Anderson's cluster bound for the transverse-field Ising model on the infinite pyrochlore lattice

Each site is bonded to its six nearest neighbours. With Pauli matrices, H = Σ J ZᵢZⱼ − Σ h Xᵢ. Enclose the ground-state energy per site, e₀, for
  (a) J = −1; h = 2
  (b) J = −1; h = 6
  (c) J = −1; h = 9

Bounds are rounded outwards (lower ones down, upper ones up). Percentages come from the rounded numbers as printed.

(a) The lattice contains two tetrahedra that share a corner, with bonds 1–2, 1–3, 1–4, 2–3, 2–4, 3–4, 4–5, 4–6, 4–7, 5–6, 5–7, 6–7. Let K be the same model on this cluster, with J = −1; h = 2 on site 4 and 1 elsewhere. Its couplings total ΣJ = −12, Σh = 8, which is what H has for 4 sites, counting half of each bond at a site. The lattice's symmetries reach every site and every bond, so all copies of K add up to a multiple of H. Hence e₀ is at least K's lowest level divided by that number of sites.

No off-diagonal element is positive, so by Perron–Frobenius some ground state is nonnegative and has every symmetry. Up to the site permutations (1 5 2 6 3 7) and (1 2), and flipping all spins, the amplitudes (with their weights) are ψ₁ on ↑↑↑↑↑↑↑ (2), ψ₂ on ↓↑↑↑↑↑↑ (12), ψ₃ on ↑↑↑↓↑↑↑ (2), ψ₄ on ↓↓↑↑↑↑↑ (12), ψ₅ on ↓↑↑↓↑↑↑ (12), ψ₆ on ↓↑↑↑↓↑↑ (18), ψ₇ on ↓↓↓↑↑↑↑ (4), ψ₈ on ↓↓↑↓↑↑↑ (12), ψ₉ on ↓↓↑↑↓↑↑ (36), ψ₁₀ on ↓↑↑↓↓↑↑ (18). The weight w counts the configurations that share an amplitude. K is symmetric for the squared norm Σ wψ², and ⟨K⟩ = Σ wψ(Kψ)/Σ wψ². On the amplitudes, K acts as
  (Kψ)₁ = −12ψ₁ − 6ψ₂ − 2ψ₃
  (Kψ)₂ = −ψ₁ − 6ψ₂ − 2ψ₄ − 2ψ₅ − 3ψ₆
  (Kψ)₃ = −2ψ₁ − 6ψ₅
  (Kψ)₄ = −2ψ₂ − 4ψ₄ − ψ₇ − 2ψ₈ − 3ψ₉
  (Kψ)₅ = −2ψ₂ − ψ₃ + 2ψ₅ − 2ψ₈ − 3ψ₁₀
  (Kψ)₆ = −2ψ₂ − 4ψ₉ − 2ψ₁₀
  (Kψ)₇ = −3ψ₄ − 8ψ₇ − 3ψ₈
  (Kψ)₈ = −2ψ₄ − 2ψ₅ − ψ₇ − 3ψ₉
  (Kψ)₉ = −ψ₄ − 2ψ₆ − ψ₈ − 2ψ₁₀
  (Kψ)₁₀ = −2ψ₅ − 2ψ₆ − 4ψ₉ + 4ψ₁₀
For any positive ψ, the lowest level is a weighted average of the entry-by-entry ratios Kψ/ψ, as the overlap of ψ with that nonnegative ground state shows. So the least ratio is a lower bound (Barta). ψ = (99, 18, 17, 6, 5, 4, 5, 3, 2, 2) gives Kψ = (−1330, −241, −228, −77, −55, −48, −67, −33, −21, −18), so e₀ ≥ (−1330/99)/4 = −665/198 ≥ −3.3586.

For an upper bound, give every site the unnormalized amplitudes (6, 1) on ↑, ↓, with ⟨Z⟩ = 35/37 and ⟨X⟩ = 12/37. With 3 bonds per site, e₀ ≤ −3·(35/37)·(35/37) − 2·(12/37) = −4563/1369 ≤ −3.3330.

Hence −3.3586 ≤ e₀ ≤ −3.3330, a gap of 0.77% of the trial energy's depth below the spectrum's mean (at 0).

(b) The lattice contains two tetrahedra that share a corner, with bonds 1–2, 1–3, 1–4, 2–3, 2–4, 3–4, 4–5, 4–6, 4–7, 5–6, 5–7, 6–7. Let K be the same model on this cluster, with J = −1; h = 6 on site 4 and 3 elsewhere. Its couplings total ΣJ = −12, Σh = 24, which is what H has for 4 sites.

Now
  (Kψ)₁ = −12ψ₁ − 18ψ₂ − 6ψ₃
  (Kψ)₂ = −3ψ₁ − 6ψ₂ − 6ψ₄ − 6ψ₅ − 9ψ₆
  (Kψ)₃ = −6ψ₁ − 18ψ₅
  (Kψ)₄ = −6ψ₂ − 4ψ₄ − 3ψ₇ − 6ψ₈ − 9ψ₉
  (Kψ)₅ = −6ψ₂ − 3ψ₃ + 2ψ₅ − 6ψ₈ − 9ψ₁₀
  (Kψ)₆ = −6ψ₂ − 12ψ₉ − 6ψ₁₀
  (Kψ)₇ = −9ψ₄ − 12ψ₇ − 9ψ₈
  (Kψ)₈ = −6ψ₄ − 6ψ₅ − 3ψ₇ − 9ψ₉
  (Kψ)₉ = −3ψ₄ − 6ψ₆ − 3ψ₈ − 4ψ₉ − 6ψ₁₀
  (Kψ)₁₀ = −6ψ₅ − 6ψ₆ − 12ψ₉ + 4ψ₁₀
ψ = (77, 44, 38, 36, 27, 26, 44, 28, 22, 20) gives Kψ = (−1944, −1107, −948, −906, −672, −648, −1104, −708, −556, −502), so e₀ ≥ (−177/7)/4 = −177/28 ≥ −6.3215.

For an upper bound, give every site the unnormalized amplitudes (1, 1) on ↑, ↓, with ⟨Z⟩ = 0 and ⟨X⟩ = 1. With 3 bonds per site, e₀ ≤ −6.

Hence −6.3215 ≤ e₀ ≤ −6, a gap of 5.4% of the trial energy's depth below the spectrum's mean (at 0).

(c) The lattice contains a tetrahedron, with bonds 1–2, 1–3, 1–4, 2–3, 2–4, 3–4. Let K be the same model on this cluster, with J = −2; h = 9. Its couplings total ΣJ = −12, Σh = 36, which is what H has for 4 sites.

Up to the site permutations (1 2 3 4) and (1 2), and flipping all spins, the amplitudes (with their weights) are ψ₁ on ↑↑↑↑ (2), ψ₂ on ↓↑↑↑ (8), ψ₃ on ↓↓↑↑ (6). Now
  (Kψ)₁ = −12ψ₁ − 36ψ₂
  (Kψ)₂ = −9ψ₁ − 27ψ₃
  (Kψ)₃ = −36ψ₂ + 4ψ₃
ψ = (61, 42, 37) gives Kψ = (−2244, −1548, −1364), so e₀ ≥ (−1364/37)/4 = −341/37 ≥ −9.2163.

For an upper bound, give every site the unnormalized amplitudes (1, 1) on ↑, ↓, with ⟨Z⟩ = 0 and ⟨X⟩ = 1. With 3 bonds per site, e₀ ≤ −9.

Hence −9.2163 ≤ e₀ ≤ −9, a gap of 2.4% of the trial energy's depth below the spectrum's mean (at 0).